Temple and Schur bounds for Cr₄ as a square

All 4 sites are Cr³⁺ (s = 3/2). H = Σ J Sᵢ·Sⱼ over 4 bonds (model values, cm⁻¹):
J = 21 on 2–3
J = 16 on 1–2, 1–4, 3–4
Bound E(S), the lowest energy of total spin S, and find the ground state's spin.

Bounds are rounded outwards (lower ones down, upper ones up), and the squared elements w and the terms of Schur's sum are rounded up. Errors and differences come from the printed numbers.

With S(…) summing spins, H is H₀ = 16 S(1,3)·S(2,4) plus V = 5 S₂·S₃. If S(1,3) and S(2,4) have spins a and b, H₀ has Kambe's levels ε = −8 a(a+1) − 8 b(b+1) + 8 S(S+1). Also 5 S₂·S₃ ≥ −5×(3/2)×(3/2 + 1) = −18.75.

By Weyl, a sector's nth level is at least its nth ε − 18.75; ρ is this bound for n = 2. Its first Kambe state has ⟨H⟩ = η ≥ E, where each bond of V adds J × projection factors × the dot product of the groups it joins. V's squared elements w to other states follow from 6j symbols, and only nonzero ones are listed. Temple gives E ≥ η − Σw/(ρ − η) if η < ρ. The Schur complement gives E ≥ L if L < ρ and Σ w/(ε − 18.75 − L) ≤ η − L.

S = 0, 4 multiplets: (a, b) = (3, 3) at ε = −192, (2, 2) at −96, (1, 1) at −32, (0, 0) at 0.
  η = −192 + 5×(1/2)×(1/2)×(−12) = −207, and ρ = −114.75.
  To (2, 2) at −96: w = 5²×63/80 < 19.69
  Temple: E ≥ −207 − 19.69/92.25 ≥ −207.214.
  Schur: L = −207.213 works, as 19.69/92.463 ≤ 0.213 ≤ 0.213.

S = 1, 9 multiplets: (a, b) = (3, 3) at ε = −176, (2, 3) at −128, (3, 2) at −128, (2, 2) at −80, …
  η = −176 + 5×(1/2)×(1/2)×(−11) = −189.75, and ρ = −146.75.
  To (2, 3) at −128: w = 5²×1/4 = 6.25
  To (3, 2) at −128: w = 5²×1/4 = 6.25
  To (2, 2) at −80: w = 5²×7/10 = 17.5
  Temple: E ≥ −189.75 − 30/43 ≥ −190.448.
  Schur: L = −190.229 works, as 6.25/43.479 + 6.25/43.479 + 17.5/91.479 ≤ 0.1438 + 0.1438 + 0.1914 = 0.479 ≤ 0.479.

Diagonalization certifies −207.190509 ≤ E(0) ≤ −207.190508. Errors from that upper end, relative to η − E ≈ −207 + 207.190508 = 0.190508, with Schur and Ritz keeping the lowest Kambe states exactly:
  Weyl: ≥ −210.75 (1868%)
  Temple: ≥ −207.214 (12%)
  1 state: ≥ −207.213 (12%), ≤ −207 (100%)
  2 states: ≥ −207.190573 (0.034%), ≤ −207.18986 (0.34%)
  3 states: ≥ −207.190509 (<0.01%), ≤ −207.190506 (<0.01%)
Second-order perturbation theory, −207 − 19.69/96 ≈ −207.205, is too low by 7.6% of η − E.

For other spins Weyl gives E(2) ≥ −162.75 from (3, 3), E(3) ≥ −114.75 from (3, 3), E(4) ≥ −50.75 from (3, 3), and no less for the rest. So S = 0 is lowest, by between −190.229 + 207.190508 = 16.961508 and −189.75 + 207.190509 = 17.440509 cm⁻¹.